A moment bootstrap for the spinless t–V model on the zigzag ladder at n = 3/8

Spinless fermions move on an infinite one-dimensional lattice. The bonds are of two types:
  α (first neighbours): j–(j+1), with t = 1
  β (second neighbours): j–(j+2), with t = −1
Each site has four bonds.

  H = Σ_bonds [−t T_ij + V n_i n_j],

with T_ij = c†_i c_j + h.c. and n_i = c†_i c_i. Here V = 0.5. There are n = 3/8 fermions per site, and e is the ground-state energy per site. Which families of operators raise the lower bound on e most?

Bounds on e are rounded outwards (lower ones down, upper ones up), and a tiny safety margin can shift even round values. Gaps and percentages come from the rounded bounds.

For any operators O_a, the matrix ⟨O_a† O_b⟩ is positive semidefinite. The expectation values (moments) of a ground state averaged over the symmetries of H obey this. So the least energy of all symmetric moments that do, and that have the given density, is a lower bound, which a sum of squares certifies. The equation of motion
  [c_2, H] = [c_0 + c_4] − [c_1 + c_3] + 0.5 [n_0 + n_1 + n_3 + n_4] c_2
suggests which O to try.

Positive density matrices on single bonds, kept throughout, give e ≥ −1.50001. At that optimum the amplitudes g = ⟨c†_i c_j⟩ around a site have Σg² = 4 × 0.375² ≈ 0.563, above Pauli's limit ⟨n⟩(1 − ⟨n⟩) = 0.375 × 0.625 ≈ 0.234. Operators are taken from windows: those of radius 0 to 7, counted in bonds, around the sites 0 2 hold 2, 7, 11, 15, 19, 23, 27 and 31 sites. Taking as O every c_i and c†_i in the largest window gives −0.69794. With windows of radius 0, 1, 2, 3, 5 and 7 this bound is −1.50001, −0.74435, −0.71439, −0.70824, −0.69987 and −0.69794.

Upper bounds come from trial states. Uncorrelated sites, filled at random, have energy 9/64. A Hartree–Fock state with about equal densities on all sites gives e ≤ −0.58902. Matrix-product states of bond dimension 16, 40 and 100 give e ≤ −0.58897, −0.59173 and −0.59229. A gap is the distance from a lower bound to −0.59229, relative to the energy 9/64 + 0.59229 ≈ 0.73292 gained over the uncorrelated sites.

Each round now tries every remaining family and keeps the best. One-site operators fill the window of radius 6, and the others that of radius 5, which has 43 bonds. Here a pair i, j is a bond; a triple i, j, k is any three connected sites; l is two bonds from i; ñ_i = n_i − ½. Adjoints are included. The 6-site ρ is the density matrix of the sites 0 1 2 3 4 5. A ground state also has ⟨[H, O]⟩ = 0, which is tried for number-conserving O of low degree whose equation needs no new moments. Each entry is the rise of the rounded lower bound, in percent of the distance 0.10565 from −0.69794 to the upper bound, and 0 stands for anything under 0.05.
family | new moments at first | round 1 | round 2 | round 3
{n_i, c†_i c_j} | 187 | 65.3 | 0.4 | 0
c_i c_j | 62 | 60.7 | 0 | 0
ñ_i c_j | 293 | 89.4 | kept | kept
c_i c_j c_k | 229 | 29.6 | 0 | 0
c_i c_l | 58 | 0 | 0 | 0
6-site ρ | 199 | 78.3 | 3.2 | kept
⟨[H, O]⟩ = 0 | 0 | no equations | no equations | 0.2
Most of what 6-site ρ offered in round 1 is also supplied by ñ_i c_j. Most of what {n_i, c†_i c_j} offered in round 1 is also supplied by ñ_i c_j.

In the ladder each row adds to those above it. The last columns are some uncertified means at one optimum. Sums and limits use their unrounded values.
added | moments | largest matrix | seconds for this solve alone | lower bound | gap | T_ij on α | n_i n_j on α | T_ij on β | n_i n_j on β | Σg² | Pauli's limit
bonds only | 5 | 2 | <0.1 | −1.50001 | 124% | 0.750 | 0.000 | −0.750 | 0.000 | 0.563 | 0.234
c_i | 33 | 31 | <0.1 | −0.69794 | 14% | 0.212 | 0.000 | −0.486 | 0.000 | 0.141 | 0.234
ñ_i c_j | 326 | 117 | 1 | −0.60353 | 1.5% | 0.198 | 0.114 | −0.491 | 0.057 | 0.140 | 0.234
6-site ρ | 486 | 117 | 1 | −0.60010 | 1.1% | 0.197 | 0.121 | −0.495 | 0.063 | 0.142 | 0.234
⟨[H, O]⟩ = 0 | 486 | 117 | 1 | −0.59989 | 1.0% | 0.196 | 0.122 | −0.496 | 0.063 | 0.142 | 0.234
all the others at once | 984 | 117 | 3 | −0.59985 | 1.0% | 0.196 | 0.122 | −0.496 | 0.063 | 0.142 | 0.234

From the bound −0.59989 after round 3, leaving out c_i costs 0.05083; ñ_i c_j costs 0.01229; 6-site ρ costs 0.00364; ⟨[H, O]⟩ = 0 costs 0.00021.

The gap 0.00756 of the best bound splits among the terms of H by the difference of their uncertified means:
term | coefficient per site | mean in the bound | in the best trial state | part of the gap
T_ij on α bonds | −1 | 0.1964 | 0.1978 | −0.0014
n_i n_j on α bonds | 0.5 | 0.1216 | 0.1249 | 0.0017
T_ij on β bonds | 1 | −0.4959 | −0.4929 | 0.0030
n_i n_j on β bonds | 0.5 | 0.0634 | 0.0720 | 0.0043

Result: −0.59985 ≤ e ≤ −0.59229, a gap of 1.0%.